First stop band of a dielectric stack of four layers

An infinite stack of period 1 has thicknesses d = 0.3, 0.1, 0.3 and 0.3 and permittivities ε = 3, 2, 2.25 and 5. Let ν be the period over the vacuum wavelength, and λ = (2πν)². At normal incidence −(p u′)′ = λ w u, with p = 1 and w = ε. Bound the edges ν₁ and ν₂ of the first gap.

Bounds are rounded outwards (lower ones down, upper ones up). Percentages come from the printed numbers, and those after “at least” are rounded down.

The edges are the two lowest antiperiodic eigenvalues λⱼ = 1/xⱼ, and by Hadamard's theorem the period's transfer matrix has (2 + tr T)/4 = Π(1 − λxⱼ). A layer with r = d/p, m = wd and φ² = λrm multiplies (u, pu′) by [[cos φ, r sin φ/φ], [−λm sin φ/φ, cos φ]]. The running product T is a power series with exact rational coefficients, shown here cut short and rounded:

through layer | r | m | T₁₁ | T₁₂ | T₂₁ | T₂₂
1 | 0.3 | 0.9 | 1 − 0.135λ + 0.0030375λ² | 0.3 − 0.0135λ | −0.9λ + 0.0405λ² | 1 − 0.135λ + 0.0030375λ²
2 | 0.1 | 0.2 | 1 − 0.235λ + 0.0087542λ² | 0.4 − 0.030333λ | −1.1λ + 0.077167λ² | 1 − 0.205λ + 0.0073042λ²
3 | 0.3 | 0.675 | 1 − 0.66625λ + 0.068544λ² | 0.7 − 0.14246λ | −1.775λ + 0.36995λ² | 1 − 0.57625λ + 0.059357λ²
4 | 0.3 | 1.5 | 1 − 1.4238λ + 0.37781λ² | 1 − 0.49533λ | −3.275λ + 1.8812λ² | 1 − 1.8513λ + 0.48989λ²

The full, unrounded product has
(2 + tr T)/4 ≈ 1 − 0.81875 λ + 0.2169243 λ² − 0.02296210 λ³ + 0.001302161 λ⁴ − 4.594657×10⁻⁵ λ⁵ + …

The xⱼ are the Green's operator's eigenvalues, all positive, and Newton's identities give its traces sₙ = Σ xⱼⁿ:
s₁ = Σr Σm/4 = 1×3.275/4 = 0.81875
s₂ ≈ 0.81875 s₁ − 0.2169243 × 2 ≈ 0.2365030
s₃ ≈ 0.81875 s₂ − 0.2169243 s₁ + 0.02296210 × 3 ≈ 0.08491636
s₄ ≈ 0.81875 s₃ − 0.2169243 s₂ + 0.02296210 s₁ − 0.001302161 × 4 ≈ 0.03181360
s₅ ≈ 0.81875 s₄ − 0.2169243 s₃ + 0.02296210 s₂ − 0.001302161 s₁ + 4.594657×10⁻⁵ × 5 ≈ 0.01222116

Since x₁ ≤ s₁, ν₁ ≥ 0.175 (Lyapunov, Krein). The ratio sₙ/sₙ₋₁ bounds x₁ from below, being a weighted mean of the xⱼ. Likewise the roots of (s₃ − xs₂)(s₅ − xs₄) = (s₄ − xs₃)² are Ritz values, and bound x₁ and x₂ from below. From these s₂ to s₅, x² − 0.602911x + 0.0819583 ≈ 0, so x₁ ≥ 0.39588 and x₂ ≥ 0.207. Each leaves less of s₅ for the other: x₁⁵ + x₂⁵ ≤ s₅, with x₂ ≤ x₁, gives x₁ ≤ 0.41180 and x₂ ≤ 0.302. The exact traces confirm all four. Without rounding, in terms of ν = 1/(2π√x), and ending at other traces, against a true gap of about 0.06065 (uncertified, from the roots of 2 + tr T):

last trace | ν₁ | ν₂ | share of the gap proved
1 | ≥ 0.175 | ≥ 0.248 | none
2 | [0.228, 0.297] | ≥ 0.271 | none
3 | [0.240, 0.266] | ≥ 0.273 | 11.5%
4 | [0.244, 0.259] | [0.278, 0.645] | 31.3%
5 | [0.2480, 0.2530] | [0.289, 0.350] | 59.4%
6 | [0.24965, 0.25031] | [0.304, 0.316] | 88.5%
7 | [0.249891, 0.249951] | [0.3096, 0.3113] | 98.3%
8 | [0.2499130, 0.2499184] | [0.31044, 0.31066] | 99.8%
9 | [0.2499150, 0.2499155] | [0.310549, 0.310579] | 99.97%

Nine traces take 28 ms and forbid 0.2499155 < ν < 0.310549, a band 22% as wide as its central frequency. By their upper bounds, the two edges supply at least 49% and 32% of s₁, and 78% and 21% of s₃. The travel time is Σ√(rm) ≈ 0.520 + 0.141 + 0.450 + 0.671, so Bragg's condition gives ν ≈ 0.281, inside the gap.